The Neumann gap of a polyomino of 18 squares

· A · · · ·
B C D E F G
H I J · · ·
K · L M · ·
N O P Q R ·

With ∂ψ/∂n = 0 on the boundary of these 18 unit squares, the continuum −∇² has λ₁ = 0. Bound λ₂. Refine the bounds with high-order elements.

Bounds are rounded outwards (lower ones down, upper ones up). Widths come from the printed bounds.

Let m be the mean of ψ on a square. Over adjacent pairs, Σ(m − m′)² ≤ ∫|∇ψ|², and the variance within the squares is at most ∫|∇ψ|²/π². Adding the variances between and within them gives 1/λ₂ ≤ 1/a + 1/π², where a is the gap of the squares' graph Laplacian.

Dropping BH, CI, NO and PQ leaves a tree. Join every pair of squares by its path. By Cauchy–Schwarz, 18/a is at most the largest total length of the paths through one link.

link | smaller side | sizes | each side's summed distances to it | total length
DJ | ABCDEFG | 7, 11 | 11, 25 | 7×11 + 11×11 + 7×25 = 373
JL | LMOPQR | 6, 12 | 9, 28 | 6×12 + 12×9 + 6×28 = 348
IJ | HIKN | 4, 14 | 6, 33 | 4×14 + 14×6 + 4×33 = 272
HI | HKN | 3, 15 | 3, 47 | 3×15 + 15×3 + 3×47 = 231
LM | MQR | 3, 15 | 3, 43 | 3×15 + 15×3 + 3×43 = 219
DE | EFG | 3, 15 | 3, 41 | 3×15 + 15×3 + 3×41 = 213
CD | ABC | 3, 15 | 2, 42 | 3×15 + 15×2 + 3×42 = 201
HK | KN | 2, 16 | 1, 62 | 2×16 + 16×1 + 2×62 = 172
MQ | QR | 2, 16 | 1, 58 | 2×16 + 16×1 + 2×58 = 164
EF | FG | 2, 16 | 1, 56 | 2×16 + 16×1 + 2×56 = 160
LP | OP | 2, 16 | 1, 46 | 2×16 + 16×1 + 2×46 = 140
KN | N | 1, 17 | 0, 78 | 17 + 78 = 95
QR | R | 1, 17 | 0, 74 | 17 + 74 = 91
FG | G | 1, 17 | 0, 72 | 17 + 72 = 89
OP | O | 1, 17 | 0, 62 | 17 + 62 = 79
AC | A | 1, 17 | 0, 58 | 17 + 58 = 75
BC | B | 1, 17 | 0, 58 | 17 + 58 = 75

So a ≥ 18/373 and λ₂ ≥ 0.0480. The full Laplacian has the diagonal (1, 2, 4, 3, 2, 2, 1, 3, 3, 3, 2, 3, 2, 2, 2, 3, 3, 1). With 0.141 taken off it, the pivots are 0.859, 1.86, 2.16, 2.40, 1.44, 1.17, 0.00085, −2.39, 26.4, 10.2, 1.42, 2.75, 1.49, 1.15, 0.989, 1.47, 1.17, 0.0076. Only H's is negative, so a > 0.141 and λ₂ ≥ 0.139. From above, try a bilinear ψ with these corner values:

 ·  1  1  ·  ·  ·  ·
−1  0  2  8 14 20 22
−1 −1  1  5 15 20 22
−3 −2 −2 −4 −7  ·  ·
−5 −6 −6 −7 −8 −9  ·
−6 −6 −7 −8 −9 −9  ·

Summed from A to R, ∫|∇ψ|² = (10 + 4 + 30 + 178 + 406 + 184 + 24 + 16 + 34 + 258 + 58 + 88 + 52 + 4 + 4 + 12 + 12 + 4)/6 = 689/3, ∫ψ² = (40 + 22 + 24 + 664 + 4168 + 10804 + 15888 + 118 + 52 + 120 + 604 + 856 + 1546 + 1192 + 1408 + 1770 + 2310 + 2758)/36 = 11086/9 and ∫ψ = −1/4. Without its mean, ψ gives λ₂ ≤ 0.187. On triangles of diameter h, Crouzeix–Raviart elements with Liu's correction, and conforming linear ones, give these lower and upper bounds:

h | edges | lower | upper | width/upper | time
1 | 123 | 0.152 | 0.188 | 19% | 6 ms
1/2 | 462 | 0.162 | 0.176 | 8.0% | 10 ms
1/4 | 1788 | 0.1659 | 0.1714 | 3.2% | 30 ms
1/8 | 7032 | 0.1675 | 0.1697 | 1.3% | 0.3 s (also bounding λ₃ to λ₆)

The finest mesh also proves λ₃ ≥ ρ = 0.317. For a normalized trial state u of energy Λ < ρ and a field σ with div σ = −Λu and σ·n = 0 on the walls, let η² = ∫|σ − ∇u|². Lehmann–Goerisch gives 1/λ₂ ≤ 1/Λ + ρη²/(Λ²(ρ − Λ)).

degree | triangles | η² | lower | upper Λ | width/upper | time
2 | 72 | 0.0042 | 0.1628 | 0.17155 | 5.1% | 10 ms
3 | 288, graded | 5.4×10⁻⁵ | 0.16850 | 0.16862 | 0.071% | 30 ms
4 | 504, graded | 1.5×10⁻⁶ | 0.1685793 | 0.1685826 | 0.0020% | 80 ms